A bulk donor with Rashba coupling

In effective atomic units, H = ½p² + (σ_xp_y − σ_yp_x) − 1/r, with Pauli matrices σ. Enclose E, the lowest level with J_z = L_z + σ_z/2 = 3/2 and odd parity in z, in the 3D continuum.

Bounds are rounded outwards (lower ones down, upper ones up). Gaps and percentages come from the printed numbers.

Without the attraction, H₀ has the lowest band ½p² − √(p_y² + p_x²). Its minimum is at |p| = 1, where the energy is E₀ = −1²/2 = −0.5.

Absorbing the coupling into a matrix gauge field costs at most (1 + 1)/2, so the diamagnetic inequality in z > 0 gives E ≥ −0.125 − 1 = −1.125. Giving 0.125p² to the attraction puts its lowest level in this sector, n = 3, at −(1/18)/0.25. Then the band of H₀ − 0.125p² starts at −1²/1.5 = −2/3. Together, E ≥ −0.8889. From above, the trial function r² e^(−λr) with nℓ, m, spin = 3d, 1, ↑ has ⟨H⟩ = 0.5λ² − (1/3)λ, and λ = 0.33 gives E ≤ −0.0555.

To prove E ≥ ε, show that H − ε has no negative eigenvalue. For a share t of the kinetic energy, write H − ε = [t(p² + λ²)/2 − 1/r] + W. The bracket is diagonal in the Sturmians, which are Coulomb functions with the common exponent λ and ⟨1/r⟩ = 1. Its entries are tλn − 1, with n = radial nodes + ℓ + 1, so only the first few are negative. If W ≥ 0, then W ≥ WP(PWP)⁻¹PW for any projector P (Aronszajn), and with P on a few Sturmians that leaves a finite matrix. For one function φ, with w = ⟨s, Wφ⟩ on each Sturmian s, the determinant changes sign, so that one negative eigenvalue is lifted, if ⟨φ, Wφ⟩ + Σw²/(tλn − 1) < 0. Sturmians left out of a table have w = 0.

Take t = 0.22, λ = 1.3 and ε = −0.83. Then the band of H₀ − 0.11p² starts at −1²/1.56 = −25/39. That is at least ε + tλ²/2 = −0.6441, so W ≥ 0. For the single Sturmian φ with nℓ, m, spin = 3d, 1, ↑,
  Wφ = [3.042/r − 0.015 + (σ_xp_y − σ_yp_x)]φ.
The table has each operator's element between s and φ at λ = 1. By scaling, w is their sum with the weights −0.015/1.3 ≈ −0.011538 and 1, plus 3.042 for s = φ.
s (nℓ, m, spin) | overlap | σ_xp_y − σ_yp_x | w | tλn − 1 | w²/(tλn − 1)
3d, 1, ↑ | 3 | 0 | 3.007 | −0.142 | −63.68
4d, 1, ↑ | −√6/2 | 0 | 0.01413 | 0.144 | 0.0014
4f, 2, ↓ | 0 | −√6 | −2.449 | 0.144 | 41.65
The last column and ⟨φ, Wφ⟩ = 3.007 add up to −19 < 0. That lifts the bracket's only negative entry, so E ≥ −0.83.

Now P takes all Sturmians with n ≤ N. The upper bound is Rayleigh–Ritz's in the same shells, with its own λ, and both are checked in interval arithmetic.
N | functions | λ | t | lower | upper | gap/binding | seconds, given λ
3 | 1 | 1.3 | 0.22 | −0.83 | −0.05 | 5.1 | 0.008
4 | 3 | 1.2 | 0.2 | −0.77 | −0.50 | 1.8 | 0.008
5 | 6 | 1.2 | 0.17 | −0.731 | −0.558 | 1.1 | 0.008
7 | 15 | 1.2 | 0.14 | −0.683 | −0.627 | 0.37 | 0.009
9 | 28 | 1.2 | 0.124 | −0.662 | −0.6452 | 0.11 | 0.01
12 | 55 | 1.2 | 0.118 | −0.6526 | −0.65078 | 0.012 | 0.02
16 | 105 | 1.2 | 0.117 | −0.651526 | −0.651456 | 4.6e-4 | 0.03
22 | 210 | 1.2 | 0.117 | −0.65148911 | −0.65148872 | 2.6e-6 | 0.08
30 | 406 | 1.2 | 0.11 | −0.65148892452 | −0.65148892420 | 2.1e-9 | 0.2
The binding energy obeys 0.15148892420 ≤ E₀ − E ≤ 0.15148892452, and relative gaps use its lower end. The earlier lower bounds fall short of the best upper one by 313% (diamagnetic inequality), 157% (shared kinetic energy) and 118% (one-function projection).

Perturbation theory from −1/18 adds −2 (ℓ = 3) at second order. Its total, −2.06, is below the best lower bound by 930% of the binding energy.

Keeping only the lowest angular momenta, at N = 16 and the same λ, with t searched afresh:
max ℓ | its weight in ψ at N = 30 (uncertified) | lower | upper
2 | 0.2281 | −0.84 | −0.05
3 | 0.2863 | −0.77 | −0.51
4 | 0.1826 | −0.725 | −0.571
5 | 0.1445 | −0.700 | −0.618
6 | 0.0716 | −0.683 | −0.632

The best Ritz function's moments (uncertified), with the first trial's in brackets, are ⟨1/r⟩ ≈ 0.250 (0.110), ⟨r⟩ ≈ 4.69 (10.6), ⟨σ_xp_y − σ_yp_x⟩ ≈ −1.05 (0) and ⟨σ_z⟩ ≈ 0.0177 (1.00).

Varying a factor on the coupling:
factor | E₀ | binding at least | at most
0.3 | −0.045 | 0.09334 | 0.09335
0.7 | −0.245 | 0.13250 | 0.13251
1 | −0.5 | 0.15148 | 0.15149
1.4 | −0.98 | 0.16881 | 0.16882

The sector's lowest level of H + g(σ_xp_y − σ_yp_x) is concave in g, and its slope is the mean ⟨σ_xp_y − σ_yp_x⟩. So the chords between lower bounds at ±g and E ≤ −0.65148892420 enclose that mean.
g | lower at g | lower at −g | mean ≥ | ≤
0.3 | −1.01012001810 | −0.37750120805 | −1.20 | −0.91
0.03 | −0.68350564512 | −0.62031962013 | −1.068 | −1.038
0.003 | −0.65465242554 | −0.64833389777 | −1.0546 | −1.0516